Li₃He¹⁰⁺ as a long rectangle: a lower bound from the local energy of a combination of Slater functions

An electron moves around these fixed nuclei, with positions (x, y, z) in bohr:
  1: charge 2 at (0.607, 0.303, 0)
  2: charge 3 at (0.607, −0.197, 0)
  3: charge 3 at (−0.393, 0.303, 0)
  4: charge 3 at (−0.393, −0.197, 0)
E is the ground-state energy. In atomic units, without the constant repulsion between the nuclei, H = −∇²/2 + V, where V is the sum over the nuclei of −(charge)/(distance from the nucleus). Write Δ for ∇².
A variational calculation with many Gaussians gives E ≈ −16.42 (computed). The task is to prove a lower bound without a basis set.

Terms that are alike share a coefficient, and are written as sums:
  Σ is over all the nuclei
  Σ_A is over nucleus 1
  Σ_D is over nucleus 4
  Σ_K is over the pair (1, 2), 0.50 apart
  Σ_L is over the pair (3, 4), 0.50 apart
  Σ_M is over the pair (1, 3), 1.0 apart
  Σ_O is over the pair (1, 4), 1.1 apart
  Σ_P is over the pair (2, 3), 1.1 apart
Inside a sum, a is the electron's distance from the first nucleus and b from the second. So |∇a| = 1 and Δa = 2/a, and c = ∇a·∇b is the cosine of the angle between the directions to the two nuclei. Also r² = x² + y² + z².

For a positive function P, which may have cusps but no kink across a surface, the local energy of φ = P is
  W = Hφ/φ = V − ΔP/(2P).
For any state ψ, integration by parts gives ⟨ψ|H − W|ψ⟩ = ∫|∇ψ − ψ∇φ/φ|²/2 ≥ 0, so E ≥ inf W (Barta's inequality). If P is a linear combination of fixed functions, W ≥ a given bound is one linear constraint on the coefficients for each point, so the best bound comes from linear programs, and needs no integrals. Only a few constraints are active. Adding a multiple of f to P changes W at the rate ((V − W)f − Δf/2)/P. The sum of these rates, weighted by the active constraints' Lagrange multipliers, is the rate at which the best bound starts to change, so it gives the coefficient's sign. The exception is an f that outgrows P far away, as a negative coefficient would then make P negative. Limits are for ε → 0⁺. Where W diverges, the constraint is that its leading coefficient is not negative, and the rates are those of that coefficient. The rates use the printed coefficients. Multipliers and optimized values are only computed. The multipliers add up to 1, apart from those where W diverges, and negligible ones are left out. “Proved” means that P > 0 and W ≥ the bound were verified for all configurations by interval arithmetic on boxes, with 1/r as a coordinate far away, and with each pole bounded through its coefficient. Proved bounds are rounded down, and the gaps and their percentages come from the bounds and E as printed.

Far away, W tends to −k²/2 if P falls off as exp(−kr), so the bound can only approach E if k ≤ √(−2E) ≈ 5.73. Start with equal orbitals on all the nuclei, P = Σ(exp(−5.1a)). At a nucleus, W has a pole with coefficient 5.1/P minus the charge. For one nucleus of each kind:
  nucleus 1: P ≈ 1.088, coefficient 2.688
  nucleus 2: P ≈ 1.088, coefficient 1.688
  nucleus 3: P ≈ 1.088, coefficient 1.688
  nucleus 4: P ≈ 1.088, coefficient 1.688
No pole is negative, and E ≥ −23.7 is proved, which leaves a gap of 7.3 to the computed E. W is lowest at (0.07, 0.03, 0), 0.52 from nucleus 4, which is constraint (1).

Each new term comes from a scan of simple ones, with exponents and constants sized from the variational calculation. Every candidate in turn is added, with all the coefficients roughly optimized, and is set aside if that fails or makes them very large. One of the rest is picked by how close its bound comes to the computed E, with a penalty for a long formula. The other candidates shown are sampled afterwards, favouring those that gain, but leaving out any that beat it or nearly tie. Pairs of the candidates shown are tried too, though some may be skipped. A pair is kept only if it looks clearly better than those tried that include the term picked and have no tiny coefficient. The search also tries dropping a term that it added earlier. These tries are reported only when they are adopted.

Round 1. About 200 candidates are tried for a term βf, including these:
  f = x² exp(−10√(0.2 + r²)), Δf = (2 + 100r²x²/(0.2 + r²) + 10r²x²/((0.2 + r²)√(0.2 + r²)) − 70x²/√(0.2 + r²)) exp(−10√(0.2 + r²)).
  f = y² exp(−10√(0.2 + r²)), Δf = (2 + 100r²y²/(0.2 + r²) + 10r²y²/((0.2 + r²)√(0.2 + r²)) − 70y²/√(0.2 + r²)) exp(−10√(0.2 + r²)).
  f = Σ_O((a² − b²) exp(−10a)), Δf = Σ_O((−60a + 20b²/a + 100a² − 100b² + 40bc) exp(−10a)).
  f = Σ_O(ab exp(−5a − 5b)), Δf = Σ_O((2a/b + 2b/a − 10a(2 + c) − 10b(2 + c) + 2c + 50ab(1 + c)) exp(−5a − 5b)).
  f = Σ_L(exp(−4.08a − 1.02b)), Δf = Σ_L((−8.16/a − 2.04/b + 1.0404(17 + 8c)) exp(−4.08a − 1.02b)).
  f = Σ_L(exp(−2.55a − 5.1b)), Δf = Σ_L((−5.1/a − 10.2/b + 6.5025(5 + 4c)) exp(−2.55a − 5.1b)).
With all the coefficients optimized again:
  f | rate at (1) | best β | bound
  x² exp(−10√(0.2 + r²)) | −0.028 | no gain (meaning under about 1% of what is left to gain)
  y² exp(−10√(0.2 + r²)) | −0.043 | −6.3 | −23.4
  Σ_O((a² − b²) exp(−10a)) | 0.20 | no gain
  Σ_O(ab exp(−5a − 5b)) | 0.091 | 370 | −21.4
  Σ_L(exp(−4.08a − 1.02b)) | 0.62 | 2.6 | −23.3
  Σ_L(exp(−2.55a − 5.1b)) | −0.39 | −0.28 | −23.5
Keep Σ_O(ab exp(−5a − 5b)), so that P = Σ(exp(−5.1a)) + β Σ_O(ab exp(−5a − 5b)).
With β = 300, E ≥ −21.5 is proved, which leaves a gap of 5.1.

Round 2. About 200 candidates are tried for a term γf, including these:
  f = Σ_D(a exp(−15a)), Δf = Σ_D((2/a − 60 + 225a) exp(−15a)).
  f = Σ_L((a − b) exp(−5.1a)), Δf = Σ_L((2/a − 10.2(a − b)/a − 2/b + 10.2(c − 1) + 26.01(a − b)) exp(−5.1a)).
  f = Σ_P((b − a) exp(−5.1b)), Δf = Σ_P((−2/a + 2/b − 10.2(b − a)/b + 10.2(c − 1) + 26.01(b − a)) exp(−5.1b)).
  f = Σ_K(a² exp(−5.1b)), Δf = Σ_K((6 − 10.2a²/b + 26.01a² − 20.4ac) exp(−5.1b)). It outgrows P far away, so γ ≥ 0.
  f = Σ_A(exp(−5.1a)), Δf = Σ_A((26.01 − 10.2/a) exp(−5.1a)).
  f = Σ_O(b exp(−5.1a)), Δf = Σ_O((2/b − 10.2b/a + 26.01b − 10.2c) exp(−5.1a)). It outgrows P far away, so γ ≥ 0.
With all the coefficients optimized again:
  f | best γ | bound
  Σ_D(a exp(−15a)) | −2.9 | −21.2
  Σ_L((a − b) exp(−5.1a)) | 0.86 | −19.7
  Σ_P((b − a) exp(−5.1b)) | 0.43 | −21.2
  Σ_K(a² exp(−5.1b)) | no gain
  Σ_A(exp(−5.1a)) | no gain
  Σ_O(b exp(−5.1a)) | no gain
Keep Σ_L((a − b) exp(−5.1a)), so that P = Σ(exp(−5.1a)) + β Σ_O(ab exp(−5a − 5b)) + γ Σ_L((a − b) exp(−5.1a)).
With γ = 0.8 and β = 90, E ≥ −19.8 is proved, which leaves a gap of 3.4.

Round 3. About 200 candidates are tried for a term δf, including these:
  f = Σ_M(exp(−2.55a − 2.55b)), Δf = Σ_M((−5.1/a − 5.1/b + 13.005(1 + c)) exp(−2.55a − 2.55b)).
  f = Σ_O(ab exp(−2.55a − 2.55b)), Δf = Σ_O((2a/b + 2b/a − 5.1a(2 + c) − 5.1b(2 + c) + 2c + 13.005ab(1 + c)) exp(−2.55a − 2.55b)). It outgrows P far away, so δ ≥ 0.
  f = Σ_K((b − a) exp(−5.1b)), Δf = Σ_K((−2/a + 2/b − 10.2(b − a)/b + 10.2(c − 1) + 26.01(b − a)) exp(−5.1b)).
  f = Σ_P(exp(−5.1a)/(1 + b)), Δf = Σ_P((−10.2/(a(1 + b)) + 26.01/(1 + b) − 2/(b(1 + b)²) + 10.2c/(1 + b)² + 2/(1 + b)³) exp(−5.1a)).
  f = Σ_A(a³ exp(−5.1a)), Δf = Σ_A((12a − 40.8a² + 26.01a³) exp(−5.1a)). It outgrows P far away, so δ ≥ 0.
  f = Σ_P(exp(−2.55a − 2.55b)), Δf = Σ_P((−5.1/a − 5.1/b + 13.005(1 + c)) exp(−2.55a − 2.55b)).
With all the coefficients optimized again:
  f | best δ | bound
  Σ_M(exp(−2.55a − 2.55b)) | 3.2 | −19.6
  Σ_O(ab exp(−2.55a − 2.55b)) | 1.3 | −19.0
  Σ_K((b − a) exp(−5.1b)) | no gain
  Σ_P(exp(−5.1a)/(1 + b)) | no gain
  Σ_A(a³ exp(−5.1a)) | 1.6 | −19.2
  Σ_P(exp(−2.55a − 2.55b)) | 1.7 | −18.8
Keep Σ_P(exp(−2.55a − 2.55b)), so that P = Σ(exp(−5.1a)) + β Σ_O(ab exp(−5a − 5b)) + γ Σ_L((a − b) exp(−5.1a)) + δ Σ_P(exp(−2.55a − 2.55b)).
With δ = 1.7, γ = 0.8 and β = 100, E ≥ −18.9 is proved, which leaves a gap of 2.5.

So far, P = Σ(exp(−5.1a)) + 100 Σ_O(ab exp(−5a − 5b)) + 0.8 Σ_L((a − b) exp(−5.1a)) + 1.7 Σ_P(exp(−2.55a − 2.55b))
gives E ≥ −18.9. The gap is 15% of the binding energy, −E.

The search went further, and tried other values of k. Those steps are left out, as each gained little or was not proved, but they did lead to a better bound. The best one proved is E ≥ −18.12, which leaves a gap of 1.7, and comes from
  P = Σ(exp(−4.9a)) + 150 Σ_O(ab exp(−5a − 5b)) + 0.6 Σ_L((a − b) exp(−4.9a)) + 4 Σ_P(exp(−2.45a − 2.45b)) + 0.6 Σ_L(exp(−2.45a − 4.9b)) − 2.4 Σ_M(exp(−4.9a − 2.45b)) + x² exp(−4.9√(0.2 + r²))/(0.2 + r²).